Two-electron density-matrix bounds for triplet NiO₂, (18e, 12o)

The model geometry, chosen for the triplet, is linear, with these bond lengths in Å: each Ni–O 1.61. H is the Coulomb Hamiltonian of 18 electrons in the 12 natural orbitals of a ³B₂g CASSCF/cc-pVDZ solution, with 13 inner orbitals (5 ag, 4 b₁u, 2 b₂u, 2 b₃u) kept full. This finite model is defined by its integrals in double precision, and its lower bounds say nothing about the continuum.

Orbitals (D2h labels; main atomic weights):
1 (ag), 2 (b₁g): Ni 3dδ
3 (b₁u): nonbonding σ; O 2p 99%
4 (ag): σ(Ni–O); O 2p 71%, Ni 3d 27%
5 (b₂g): π(Ni–O); Ni 3d 53%, O 2p 47%
6 (b₃u): nonbonding π; O 2p 98%
7 (b₃g): π(Ni–O); Ni 3d 65%, O 2p 35%
8 (b₂u): nonbonding π; O 2p 98%
9 (b₂g): π*(Ni–O); O 2p 53%, Ni 3d 46%
10 (ag): σ*(Ni–O); Ni 3d 65%, O 2p 22%
11 (b₃g): π*(Ni–O); O 2p 64%, Ni 3d 35%
12 (ag): σ*(Ni–O); Ni 4s 62%, O 2p 7%, non-valence 23%

The determinant Φ with occupations |222222221100⟩ and unpaired spins up lies at −1656.2189 hartree. E is H's lowest triplet eigenvalue, in millihartree (mEh) from there, and −E will be called the correlation energy. How closely does each positivity condition bound E, and what does it forbid?

Energy bounds are rounded outwards (lower ones down, upper ones up). The gaps and percentages that follow come from the printed numbers, and are rounded down where marked ≥.

⟨H⟩ is linear in the one- and two-electron density matrices (the moments), so its minimum under conditions that every state obeys is a lower bound, here certified in interval arithmetic. The minimizing moments are called the optimum. With annihilators a, occupations n = a†a and their total N, ⟨B†B⟩ ≥ 0 for any linear combination B of monomials aa (D), a†a† (Q) or a†a (G). For aaa (T1) or a†aa (T2), the three-electron terms cancel in ⟨B†B + BB†⟩ ≥ 0. T2′ is ⟨B†B + CC†⟩ ≥ 0, where C is of type a†aa and B adds single annihilators to it. The moments are averaged over the triplet (Ψ's below, too), and obey the sum rules ⟨S²⟩ = 2 and ⟨X(N − 18)⟩ = 0 for X = 1 or a†a. So the 18 electrons form 44 singlet and 109 triplet pairs, and the 6 holes 5 and 10. The 834 distinct moments fill blocks of these sizes.
operators | Ag | B₁g | B₂g | B₃g | Au | B₁u | B₂u | B₃u
D, Q, spin 0 | 20 | 9 | 11 | 11 | 5 | 8 | 7 | 7
D, Q, spin 1 | 8 | 9 | 11 | 11 | 5 | 8 | 7 | 7
G, spin 0 | 28 | 18 | 22 | 22 | 10 | 16 | 14 | 14
G, spin 1 | 28 | 18 | 22 | 22 | 10 | 16 | 14 | 14
T1, spin 1/2 | 86 | 75 | 80 | 80 | 58 | 67 | 63 | 63
T1, spin 3/2 | 21 | 32 | 29 | 29 | 29 | 28 | 26 | 26
T2, spin 1/2 | 262 | 226 | 242 | 242 | 174 | 202 | 190 | 190
T2, spin 3/2 | 107 | 107 | 109 | 109 | 87 | 95 | 89 | 89

H couples Φ by V = 187 mEh to a function with occupations |222221212110⟩ that lies Δ = 500 above it, so those two alone reach about Δ/2 − √(V² + Δ²/4) = −62. Full CI (2,901 ³B₂g functions) gives a state Ψ with the leading weights |222222221100⟩ 0.602, |222221212110⟩ 0.066, |222222201120⟩ 0.059, |222221112120⟩ 0.033, |222212122110⟩ 0.026, |222222021120⟩ 0.021 and occupations 1.982, 1.976, 1.942, 1.939, 1.906, 1.879, 1.797, 1.683, 1.212, 1.114, 0.532, 0.038. Another triplet lies only about 5.0 mEh higher, so an optimum may resemble a mixture of states more than Ψ. Ψ proves E ≤ −351.4 and is numerically exact, so a lower bound's gap to that is its own slack. Among cheaper upper bounds, CISD (139 functions) gives −249, CISDT (722 functions) gives −329 and CISDTQ (1,854 functions) gives −348.9, with excitations counted by orbital occupations.

In the ladder, Pauli caps each spin orbital at one electron. An eigenvalue is the least value of a condition's mean square over B with coefficients of norm 1, and the last column has those below −10⁻⁵ of the next two conditions, at each optimum.
conditions | E ≥ | gap | gap over −E | seconds | eigenvalues
D | −27848 | 27496.6 | 7825% | 0.3 | Q −7.9, G −71
D+Pauli | −25875 | 25523.6 | 7263% | 0.4 | Q −1.0, G −15
DQ | −1693 | 1341.6 | 382% | 0.4 | G −1.5, T1 −0.38
DG | −585 | 233.6 | 66% | 0.6 | Q −0.41, T1 −0.39
DQG | −413.6 | 62.2 | 18% | 0.5 | T1 −0.0095, T2 −0.054
DQG+T1 | −412.4 | 61.0 | 17% | 1.1 | T2 −0.054, T2′ −0.060
DQG+T2 | −388.0 | 36.6 | 10% | 9.5 | T1 −0.0030, T2′ −0.014
DQG+T1+T2 | −387.9 | 36.5 | 10% | 11 | T2′ −0.014
DQG+T1+T2′ | −375.2 | 23.8 | 6.8% | 12 | –

D alone lets orbital 5 [π(Ni–O)] hold 4.96 electrons, and Pauli closes 7.2% of the D gap.

The D+Pauli optimum violates Q, for example on orbital 2 [Ni 3dδ]. For B = a†₂↑a†₂↓, B†B = (1−n₂↑)(1−n₂↓) = 1 − n₂↑ − n₂↓ + n₂↑n₂↓ has the mean 0.001 in Ψ, but −1.000 in that optimum. In all, Q closes 95% of the D+Pauli gap. Imposing this inequality alone gives E ≥ −25835, or 0.2% of the gain from Q.

The DQ optimum violates G, for example on orbitals 2 [Ni 3dδ], 9, 11 [π*(Ni–O)] and 12 [σ*(Ni–O)]. Take B₁ = a†₂↑a₉↑ and B₂ = a†₁₂↑a₁₁↑.
rounded mean of | Ψ | DQ
B₁†B₁ = (1−n₂↑)n₉↑ = n₉↑ − n₂↑n₉↑ | 0.008 | 0.013
B₂†B₂ = n₁₁↑(1−n₁₂↑) = n₁₁↑ − n₁₁↑n₁₂↑ | 0.259 | 0.010
B₁†B₂ = a†₉↑a₂↑a†₁₂↑a₁₁↑ = a†₉↑a†₁₂↑a₁₁↑a₂↑ | 0.000 | −0.189
In the last column the cross term's size exceeds the Cauchy–Schwarz limit √(0.013×0.010) = 0.011. For B = B₁ + B₂, ⟨B†B⟩ = 0.013 + 0.010 − 2×0.189 = −0.355, against 0.267 in Ψ. In all, G closes 95% of the DQ gap. Imposing this 2×2 block alone gains next to nothing. All of G on these 4 orbitals gives E ≥ −1687, or 0.5% of the gain from G.

Q closes 73% of the DG gap. Its eigenvalue −0.41 at that optimum belongs to B = 0.39 a†₁↑a†₁↓ + 0.37 a†₉↑a†₉↓ + 0.35 a†₂↑a†₂↓ + 0.35 a†₁₁↑a†₁₁↓ + 0.31 a†₅↑a†₅↓ + …

The DQG optimum violates T1, for example on orbitals 3 [nonbonding σ] and 10, 12 [σ*(Ni–O)]. For B = a₁₂↑a₁₀↑a₃↑ (braces are anticommutators), {B†, B} = n₃↑n₁₀↑n₁₂↑ + (1−n₃↑)(1−n₁₀↑)(1−n₁₂↑) = 1 − n₃↑ − n₁₀↑ − n₁₂↑ + n₃↑n₁₀↑ + n₃↑n₁₂↑ + n₁₀↑n₁₂↑ has the mean 0.006 in Ψ, but −0.003 in that optimum. In all, T1 closes 1.9% of the DQG gap. Imposing this inequality alone gains next to nothing. All of T1 on these 3 orbitals gains next to nothing.

The DQG optimum violates T2, for example on orbitals 5 [π(Ni–O)] and 11 [π*(Ni–O)]. Take B₁ = n₅↑a₁₁↑, B₂ = n₅↓a₁₁↑ and B₃ = a†₅↓a₁₁↓a₅↑.
rounded mean of | Ψ | DQG
{B₁†, B₁} = n₅↑n₁₁↑ + n₅↑(1−n₁₁↑) = n₅↑ | 0.953 | 0.907
{B₂†, B₂} = n₅↓n₁₁↑ + n₅↓(1−n₁₁↑) | 0.953 | 0.907
{B₃†, B₃} = n₅↑(1−n₅↓)n₁₁↓ + (1−n₅↑)n₅↓(1−n₁₁↓) | 0.045 | 0.009
{B₁†, B₂} = n₅↑n₅↓n₁₁↑ + n₅↑n₅↓(1−n₁₁↑) = n₅↑n₅↓ | 0.907 | 0.870
{B₁†, B₃} = −a†₅↓a₁₁↓a₅↑a†₅↑a†₁₁↑a₅↑ = a†₅↓a†₁₁↑a₁₁↓a₅↑ | 0.001 | 0.027
{B₂†, B₃} = −a†₅↓a†₁₁↑a₅↓a†₅↓a₁₁↓a₅↑ = −a†₅↓a†₁₁↑a₁₁↓a₅↑ | −0.001 | −0.027
For B = B₁ − B₂ − 2B₃, the last column gives ⟨B†B + BB†⟩ = 0.907 + 0.907 + 4×0.009 − 2×0.870 − 4×0.027 − 4×0.027 = −0.106, against 0.264 in Ψ. In all, T2 closes 41% of the DQG gap. Imposing this 3×3 block alone gives E ≥ −413.4, or 0.8% of the gain from T2. All of T2 on these 2 orbitals gives E ≥ −413.3, or 1.2% of that gain.

T2 closes 40% of the DQG+T1 gap. Its eigenvalue −0.054 at that optimum belongs to B = 0.60 a†₅↓a₁₁↓a₅↑ + 0.37 a†₇↓a₁₁↓a₇↑ + 0.32 n₅↓a₁₁↑ − 0.27 n₅↑a₁₁↑ − 0.21 n₇↑a₁₁↑ + …

T2′ closes 35% of the DQG+T1+T2 gap. Its eigenvalue −0.014 at that optimum belongs to B = 0.84 a₁₂↑ + 0.16 a₁₀↑ + 0.14 a₄↑ + …

The optima's moments, here and above, are uncertified. In this selection, n with no arrow counts both spins, and S is an orbital's spin.
rounded mean of | Ψ | DQG+T1+T2′ | DQG+T1 | DQG | DQ
n₁ | 1.982 | 1.968 | 1.957 | 1.956 | 1.899
n₂ | 1.976 | 1.969 | 1.946 | 1.944 | 1.914
n₃ | 1.942 | 1.950 | 1.930 | 1.938 | 1.911
n₄ | 1.939 | 1.955 | 1.946 | 1.948 | 1.686
n₅ | 1.906 | 1.817 | 1.816 | 1.814 | 1.517
n₆ | 1.879 | 1.761 | 1.744 | 1.737 | 1.926
n₇ | 1.797 | 1.813 | 1.818 | 1.817 | 1.512
n₈ | 1.683 | 1.761 | 1.754 | 1.748 | 1.917
n₉ | 1.212 | 0.721 | 0.733 | 0.732 | 0.702
n₁₀ | 1.114 | 1.531 | 1.543 | 1.551 | 1.595
n₁₁ | 0.532 | 0.693 | 0.729 | 0.726 | 0.624
n₁₂ | 0.038 | 0.062 | 0.083 | 0.087 | 0.797
a†₁₁↑a†₁₁↓a₈↓a₈↑ | −0.184 | −0.098 | −0.107 | −0.108 | −0.153
a†₁₁↑a†₁₁↓a₇↓a₇↑ | −0.132 | −0.116 | −0.151 | −0.150 | −0.346
a†₁₂↑a†₁₂↓a₃↓a₃↑ | −0.029 | −0.036 | −0.073 | −0.074 | −0.133
S₉·S₁₀ | 0.178 | 0.073 | 0.082 | 0.080 | 0.034
S₈·S₁₁ | −0.068 | −0.042 | −0.042 | −0.042 | 0.000

So −375.2 ≤ E ≤ −351.4. CISD provably holds at least 249/413.6 ≥ 60.2% of the correlation energy by DQG, and 249/375.2 ≥ 66.3% by DQG+T1+T2′.